A moment bootstrap for the Hubbard model on the diamond chain at n = 1

Spin-½ electrons move on an infinite one-dimensional lattice with sites A, B and C in each cell. Each cell's bonds, with the far end's cell offset in brackets, are A–B, A–C, B–A(1), C–A(1). Coordination numbers are 4 for A, and 2 for B and C.

  H = −Σ_bonds t T_ij + Σ_sites (U/2) q_i²,

with T_ij = Σ_σ (c†_iσ c_jσ + h.c.) and q_i = n_i − 1. Here t = 1 and U = 2. There is n = 1 electron per site, and e is the ground-state energy per site. Which families of operators raise the lower bound on e most?

Bounds on e are rounded outwards (lower ones down, upper ones up). Gaps and percentages come from the rounded bounds.

For any operators O_a, the matrix ⟨O_a† O_b⟩ is positive semidefinite. The expectation values (moments) of a ground state averaged over the symmetries of H, particle–hole included, obey this. So the least energy of all symmetric moments that do, and that have the given density, is a lower bound, which a sum of squares certifies. Sites are named by position, so B1 is site B of cell 1. The equations of motion
  [c↑(A1), H] = −[c↑(B0) + c↑(C0) + c↑(B1) + c↑(C1)] + 2(n↓(A1) − ½) c↑(A1),
  [c↑(B0), H] = −[c↑(A0) + c↑(A1)] + 2(n↓(B0) − ½) c↑(B0)
suggest which O to try.

Positive density matrices on single bonds, kept throughout, give e ≥ −2.21314. At that optimum the amplitudes g = ⟨c†_i↑ c_j↑⟩ around site A have Σg² = 4 × 0.4914² ≈ 0.966, above Pauli's limit ⟨n↑⟩(1 − ⟨n↑⟩) = 0.500 × 0.500 ≈ 0.250. Operators are taken from windows: those of radius 0 to 6, counted in bonds, around the site A0 hold 1, 5, 7, 11, 13, 17 and 19 sites. Taking as O every c_i and c†_i in the largest window gives −1.15607. That optimum has Σg² = 4 × 0.227² ≈ 0.206. The site is empty, spin up, spin down or doubly occupied with probabilities 0.02724, 0.47276, 0.47276 and 0.02724, for which Cauchy–Schwarz allows 0.47276(√0.02724 + √0.02724)² ≈ 0.052, so no state has these moments. Adding b_iσ = (2n_i,−σ − 1)c_iσ gives −0.93713. With windows of radius 0, 1, 2, 3, 5 and 6 this bound is −2.21314, −1.10657, −0.97476, −0.95095, −0.93900 and −0.93713.

Upper bounds come from trial states. Uncorrelated sites, filled at random so as to minimize just the on-site terms, have energy 0. A Hartree–Fock state (local spins up to 0.34, a net spin of 0.17 per site) gives e ≤ −0.82378. Matrix-product states of bond dimension 16, 40 and 100 give e ≤ −0.84759, −0.84992 and −0.85036, the last with Sᶻ = 1/2 per cell. A gap is the distance from a lower bound to −0.85036, relative to the energy 0.85036 gained over the uncorrelated sites.

Each round now tries every remaining family and keeps the best. One-site operators fill the window of radius 4, and the others that of radius 3, which has 12 bonds. Here a pair i, j is a bond; l is two bonds from i; S is the spin. Adjoints and all spin components are included. The 4-site ρ is the density matrix of the sites A0 B0 C0 A1. A ground state also has ⟨[H, O]⟩ = 0, which is tried for number-conserving O of low degree whose equation needs no new moments. Each entry is the rise of the rounded lower bound, in percent of the distance 0.08677 from −0.93713 to the upper bound, and 0 stands for anything under 0.05.
family | new moments at first | round 1 | round 2 | round 3 | round 4 | round 5 | round 6
{n_i, n_i², S_i, c†_i c_j} | 114 | 0 | 0 | 0 | 0 | 0 | 0
{c_i c_i, c_i c_j} | 44 | 0 | 0 | 0 | 0 | 0 | 0
q_i c_j | 69 | 6.9 | 7.1 | 0.6 | 0.3 | 1.0 | kept
S_i c_j | 84 | 56.6 | 19.5 | kept | kept | kept | kept
c†_i c_j c_j | 69 | 2.7 | 1.5 | 0.3 | 0.2 | 0.2 | 0.3
S_i S_j | 40 | 0 | 0 | 0 | 0 | 0 | 0
S_i b_j | 84 | 8.1 | 14.9 | 2.1 | kept | kept | kept
q_i b_j | 69 | 7.9 | 6.7 | 0.2 | 0 | 0.2 | 0.6
q_i c_l | 96 | 17.7 | 1.0 | 0.9 | 0.9 | kept | kept
S_i c_l | 117 | 57.8 | kept | kept | kept | kept | kept
4-site ρ | 156 | 42.3 | 1.4 | 0.7 | 0.8 | 0.4 | 0.5
⟨[H, O]⟩ = 0 | 0 | no equations | no equations | 0.1 | 0.2 | 0.1 | 0.1
Once q_i c_l is in, the gain from q_i c_j grows from 0.3% to 1.0%. Most of what 4-site ρ offered in round 1 is also supplied by S_i c_l.

In the ladder each row adds to those above it. The last columns are some uncertified means at one optimum. Sums and limits use their unrounded values.
added | moments | largest matrix | seconds for this solve alone | lower bound | gap | q_i² on A | q_i² on B and C | T_ij | S_i·S_j | Σg² | its Cauchy–Schwarz limit
bonds only | 8 | 4 | <0.1 | −2.21314 | 160% | 0.408 | 0.408 | 1.966 | −0.444 | 0.966 | 0.242
c_i | 13 | 19 | <0.1 | −1.15607 | 36% | 0.054 | 0.054 | 0.908 | −0.709 | 0.206 | 0.052
b_i | 35 | 38 | <0.1 | −0.93713 | 10% | 0.332 | 0.166 | 0.869 | −0.388 | 0.189 | 0.222
S_i c_l | 152 | 74 | <0.1 | −0.88698 | 4.3% | 0.320 | 0.222 | 0.856 | −0.350 | 0.183 | 0.218
S_i c_j | 313 | 98 | 0.2 | −0.87002 | 2.3% | 0.363 | 0.237 | 0.861 | −0.159 | 0.186 | 0.231
S_i b_j | 547 | 122 | 0.8 | −0.86816 | 2.1% | 0.367 | 0.238 | 0.862 | −0.161 | 0.186 | 0.232
q_i c_l | 784 | 158 | 1 | −0.86738 | 2.0% | 0.366 | 0.237 | 0.861 | −0.160 | 0.185 | 0.232
q_i c_j | 967 | 182 | 2 | −0.86652 | 1.9% | 0.367 | 0.237 | 0.860 | −0.157 | 0.185 | 0.232
q_i b_j | 1212 | 206 | 3 | −0.86599 | 1.8% | 0.368 | 0.238 | 0.861 | −0.156 | 0.185 | 0.233
all the others at once | 1754 | 230 | 5 | −0.86484 | 1.7% | 0.372 | 0.239 | 0.861 | −0.156 | 0.185 | 0.234
A spin with four neighbours has Σ_j S_i·S_j ≥ −1.5. In the row 'S_i c_l', site A holds a spin with probability 0.680, which allows −1.020, yet the sum is −1.401. The later rows respect this to 0.01 at that site.

From the bound −0.86599 after round 6, leaving out c_i costs 0.05724; b_i costs 0.03717; S_i c_l costs 0.01253; S_i c_j costs 0.00415; q_i c_l costs 0.00182; S_i b_j costs 0.00130; q_i c_j costs 0.00125; q_i b_j costs 0.00053.

The gap 0.01448 of the best bound splits among the terms of H by the difference of their uncertified means:
term | coefficient per site | mean in the bound | in the best trial state | part of the gap
q_i² on A | 1/3 | 0.37219 | 0.38277 | 0.0035
q_i² on B and C | 2/3 | 0.23906 | 0.24141 | 0.0016
T_ij | −4/3 | 0.86120 | 0.85417 | 0.0094

Result: −0.86484 ≤ e ≤ −0.85036, a gap of 1.7%. The best mean-field energy found, −0.82378, is too high by 0.02658 to 0.04106.